A Delsarte–Yudin test of the axes through the matrices of AGL(1, 11) as a ground state of 1/r² on ℝP⁹⁹

N = 110 undirected axes in ℝ¹⁰⁰ act as classical particles. Two at an angle θ have the distance r = sin θ. The energy E sums 1/r² over all 5995 pairs, and E₀ is its minimum. The candidate is the axes through the maps z ↦ az + b of GF(11), a ≠ 0, as orthogonal 10×10 matrices on the vectors of zero sum, scaled to unit Frobenius norm.

Bounds are rounded outwards (lower ones down, upper ones up). Unlike other decimals, differences from a bound (also as percentages) use its printed value.

If g⁻¹g′ fixes j points, the inner product of g and g′ is (j − 1)/10. Besides the identity, the group has 10 elements with j = 0, 99 elements with j = 1. For axes these inner products are squared.

With t = cos²θ, a pair has f(t) = 1/(1 − t). The zonal polynomials of ℝP⁹⁹ are P₁ = (100t − 1)/99, P₂ = (3536t² − 204t + 1)/3333, P₃ = (396864t³ − 55120t² + 1560t − 5)/343299, … Decimals are calculated from unrounded values, and then rounded.
t | partners n | f | P₁ | P₂ | P₃
0 | 99 | 1 | −1/99 | 1/3333 | −5/343299
1/100 | 10 | 100/99 | 0 | −13/63125 | 1.5977×10⁻⁵
So E/N = ½ Σ n f = 10801/198. The candidate's structure factors S_k = 1 + Σ n P_k are S₁ = 0, S₂ = 12974/12625, S₃ = 0.99872, so it's a 1-design. Any configuration's S_k are sums of squares, and for h = Σ c_k P_k,
2E/N = 110c₀ − h(1) + Σ n (f − h) + Σ_(k≥1) c_k S_k.
A bound needs h ≤ f and c₁, c₂, … ≥ 0.

Interpolating f at its own 0, 1/100, 1/100 gives Newton coefficients 1, 100/99, 10000/9801, and h = 5101/5049 + (1349/1287) P₁ + (63125/65637) P₂. It proves E₀/N ≥ 54.0563, and misses the candidate by (c₂S₂)/2 ≈ 0.494.

With S₁ = 0 the 109 partners have the mean t = 1/1090, so Jensen's inequality suggests a tangent nearby. At t = 1/1000, f = 1000/999 and f′ = 1.002003, so the tangent is h = 112000/110889 + (110000/110889) P₁. The slack f − h = (1000000/998001)(t − 1/1000)²/(1 − t) is nonnegative on [0, 1). Hence E₀/N ≥ (110c₀ − h(1))/2 = (110 × 112000/110889 − 2000/999)/2, and
54.550045 ≤ E₀/N ≤ 54.550506.

These bounds differ by 0.000461, which is 0.090% of the 0.511 saved over random positions. Of the slack, 10.8% comes from t = 0 and 89.2% from t = 1/100.